Extended Bose–Hubbard model on the square lattice at filling 1

Each site of the infinite square lattice holds any number of bosons, n = b†b. A site has 4 neighbours.
H = −Σ_⟨ij⟩ K_ij + Σ_⟨ij⟩ n_i n_j + Σ u_i, with K_ij = b_i†b_j + h.c. and u = 5n(n − 1).
Bound e, the lowest energy per site at mean density ⟨n⟩ = 1.

Bounds and percentage ranges are rounded outwards (lower ends down, upper ends up). Gaps and other percentages come from the printed numbers.

Anderson's bound writes H as a sum of overlapping cluster Hamiltonians h, each at least its lowest level. A chemical potential handles the density: replacing u by v = u − 2.5n shifts e by −2.5. Each h conserves N = Σ n, so small N can be diagonalized (levels at or near the minimum are rounded down, to certified floors). For the tail of large N, h is bounded by a sum of one-site floors, since ±K_ij ≤ n_i + n_j, and n_i n_j ≥ 0.
A bond has h = −K₁₂ + n₁n₂ + ¼(v₁ + v₂). On |1, 1⟩, |2, 0⟩ (symmetrized) it is [−1/4, −2; −2, 5/4]. For N = 0…3 the lowest levels are 0, −1.625, −1.6361, 0.084. For whole n the floor is 1.25n² − 2.875n ≥ n − 2.75 on each end, so h ≥ N − 5.5, which is at least −1.5 from N = 4 on. So e ≥ 2.5 + 2 × (−1.6361) ≥ −0.773.

For the star of bonds around a site, let h be 0.65u − 4.03n at the centre, plus the mean of 0.35u − 2.72n − 2K + 2n n_centre over its 4 neighbours. For N = 0…8 the lowest levels are 0, −4.306, −5.244, −5.86, −6.253, −6.4339, −6.358, −6.042, −5.508, and none is below −4.756 from there to N = 15. For whole n the floor is 3.25n² − 9.28n ≥ 1.4n − 8.36 on the centre and 0.4375n² − 1.6175n ≥ 1.4n − 5.115 on each of 4 tips, so h ≥ 1.4N − 28.82, which is at least −6.42 from N = 16 on. The stars add up to H with u replaced by u − 6.75n, so e ≥ 6.75 − 6.4339 ≥ 0.316.

Trial states bound e from above. The best Gutzwiller product of one-site states that was found has probabilities P(0), P(1), … ≈ 0.169, 0.670, 0.154, 0.007, <0.001, … with |⟨b⟩| = 0.85. From its unrounded amplitudes, on-site energy 1.761, neighbours' interaction 2 and hopping −2.888 give e ≤ 0.873. Products of clusters of 2 sites, holding 1/4 of the bonds, give 0.820. Those of 4 sites, holding 1/2 of the bonds, give 0.762.

In the table, a cluster's bonds first have equal weights within a class, each with its share of its ends. Then each u, n, K_ij and n_i n_j gets its own weight. The chemical potential is optimized for every entry. Sectors up to the listed N are certified one by one, on symmetric states, which hold the lowest level by Perron–Frobenius. A double star is a bond and every bond that touches it. 'With all neighbours' adds every adjacent site, and all bonds among them. An asterisk means that the tail's floor is reached, so a higher N could do better. Gaps from the reweighted bounds to 0.762 are relative to T = 2.93, the size of the hopping energy in the cluster product.
clusters | sites | N ≤ | states in the largest sector | e ≥ (equal) | e ≥ (reweighted) | gap | seconds
bonds | 2 | 24 | 13 | −0.773 | −0.773 | 52% | 0.09
4-rings | 4 | 8 | 29 | 0.060 | 0.060 | 24% | 0.05
stars | 5 | 16 | 359 | 0.276 | 0.316 | 15% | 0.8
two 4-rings on one bond | 6 | 25 | 35854 | 0.258 | 0.322 | 15% | 20
double stars | 8 | 24 | 71785 | 0.371 | 0.445* | 11% | 39
bonds with all neighbours | 8 | 19 | 167739 | 0.328* | 0.401* | 12% | 82

For the double stars, leaving the weights of n, of u or of the bonds unoptimized gives 0.439, 0.393 or 0.394. With all weights free, also making equivalent sites agree on every P(n) up to n = 4 gives 0.449. Thus 0.449 ≤ e ≤ 0.762, and the Gutzwiller bound is too high by 3.7% to 15% of T.

With the hopping scaled by s, using reweighted stars:
s | e ≥ | Gutzwiller e ≤ | its largest |⟨b⟩|
1/4 | 1.927 | 2.000 | 0
1/2 | 1.627 | 1.967 | 0.47
3/4 | 1.057 | 1.533 | 0.76
5/4 | −0.511 | 0.111 | 0.89
3/2 | −1.385 | −0.709 | 0.92
2 | −3.209 | −2.450 | 0.95
As e is concave in s, the true hopping energy at s = 1 is at least (−3.209 − 0.762)/1 = −3.971 and at most (0.762 − 1.627)/0.5 = −1.73.